Free energy of the three-species Widom–Rowlinson gas on the square lattice with second neighbours

The infinite square lattice with second neighbours has a site at each integer (x,y). Sites that differ by (1,0) or (0,1) share a bond of type 1, and those that differ by (1,−1) or (1,1) share a bond of type 2. Each site is empty (0, with n = 0) or holds a particle a, b or c (n = 1). cᵢⱼ is 1 for two particles of different species and otherwise 0. The Boltzmann weight has a factor (1 − cᵢⱼ) for each bond of type 1, 2^cᵢⱼ for each bond of type 2 and (1/10)^nᵢ for each site. Bound κ = lim Z^(1/N), where Z sums these weights on a rectangle of N sites with free boundaries. The free energy per site is −kT ln κ.

Bounds are rounded outwards (lower ones down, upper ones up), and the gaps between them come from the printed numbers.

Let λₙ and μₙ be the growth factors of Z per row on an open strip and on a cylinder, with rows of n sites. Building Z column by column instead uses a matrix S that is symmetric, because the weights are mirror symmetric. Rayleigh's principle for S, with half of a strip as trial vector, gives κ^(n−m) ≥ λₙ/λₘ for odd m < n, and tr Sⁿ gives κⁿ ≤ μₙ for even n (Calkin–Wilf).

Each growth factor is the top eigenvalue of a transfer matrix T. Rows equivalent under spatial symmetry, exchanging b with c or exchanging a with b form one class. Entry (i, j) sums the weights of all rows of class j that can follow one of class i. Rows that are forbidden, or that nothing can follow, are left out.

Strip of 1, on 0, a: 10T = [10 3; 10 1], so λ₁ = (11 + √201)/20 ≈ 1.2589.
Strip of 2, on 00, 0a, aa: 100T = [100 60 3; 100 60 1; 100 20 1] has the characteristic factor x³ − 161x² − 160x + 8000, so λ₂ ≈ 1.6168.
Cylinder of 2, joined both ways round, on 00, 0a, aa: 100T = [100 60 3; 100 100 1; 100 20 1] maps (7, 9, 5) to (1255, 1605, 885), so 885/5 ≤ 100μ₂ ≤ 1255/7. Numerically, μ₂ ≈ 1.7880.
Strip of 3, on 000, 00a, 0a0, 0aa, a0a, a0b, aaa: 1000T = [1000 600 300 60 30 60 3; 1000 400 500 60 10 20 1; 1000 1000 100 20 90 160 1; 1000 600 100 20 10 40 1; 1000 200 900 20 10 0 1; 1000 200 800 40 0 10 0; 1000 200 100 20 10 0 1] maps (48, 47, 55, 41, 52, 50, 31) to (99813, 98311, 114031, 85071, 108271, 103540, 64271), so 103540/50 ≤ 1000λ₃ ≤ 98311/47. Numerically, λ₃ ≈ 2.0813.
Cylinder of 3, on 000, 00a, 0aa, aaa: 1000T = [1000 900 90 3; 1000 1100 110 1; 1000 1100 30 1; 1000 300 30 1] maps (26, 29, 28, 17) to (54671, 60997, 58757, 35557), so 35557/17 ≤ 1000μ₃ ≤ 60997/29. Numerically, μ₃ ≈ 2.1028.
Cylinder of 4, on 0000, 000a, 00aa, 0a0a, 0a0b, 0aaa, aaaa: 10000T = [10000 12000 1200 600 1200 120 3; 10000 14000 1200 1000 1800 120 1; 10000 12000 1200 200 800 40 1; 10000 20000 400 3400 4800 40 1; 10000 18000 800 2400 4100 80 0; 10000 12000 400 200 800 40 1; 10000 4000 400 200 0 40 1] maps (27, 31, 26, 45, 41, 25, 15) to (752445, 857015, 716015, 1251215, 1126900, 695215, 414415), so 1126900/41 ≤ 10000μ₄ ≤ 752445/27. Numerically, μ₄ ≈ 2.7708.

Each eigenvalue lies between a Rayleigh quotient and the largest ratio (Tv)ᵢ/vᵢ of a positive vector (Collatz–Wielandt), and what follows uses those enclosures unrounded, or the exact values. The table takes the best m, and gives the least gap so far in ln κ over the estimated entropy, Δ ≈ 0.66 per site. The time at n = 5 includes finding μ₅.
n | m | κ ≥ | κ ≤ | gap/Δ | time
2 | 1 | 1.2843 | 1.3372 | 6.1% | <0.01 s
3 | 1 | 1.2858 | – | 5.9% | <0.01 s
4 | 3 | 1.2876 | 1.2902 | 0.31% | <0.01 s
5 | 3 | 1.2877 | – | 0.29% | 0.02 s
6 | 5 | 1.28774 | 1.28799 | 0.029% | 0.07 s
7 | 5 | 1.28774 | – | 0.029% | 0.06 s
8 | 7 | 1.287744 | 1.287775 | 0.0036% | 2 s
9 | 7 | 1.287744 | – | 0.0036% | 1 s

Parity matters here: μ₃^(1/3) = 1.2812 is below κ. The trial vector may also weight the states 0, a, b, c along each side of the strip: (8, 9, 9, 9) lifts √(λ₃/λ₁) from 1.28582 to 1.28666, and (3, 4, 4, 4) lifts √(λ₅/λ₃) from 1.287706 to 1.287741.

Altogether 1.287744 ≤ κ ≤ 1.287775, so 0.252891 ≤ ln κ ≤ 0.252916. With all weights raised to the powers 1 ∓ 0.02, μ₈ gives κ ≤ 1.298382 and κ ≤ 1.277447. As ln κ is convex in that power, chords to κ ≥ 1.287744 bound its slope, the mean log weight per site: −0.4114 ≤ ⟨ln w⟩ ≤ −0.4014. So the entropy has 0.654 ≤ ln κ − ⟨ln w⟩ ≤ 0.665.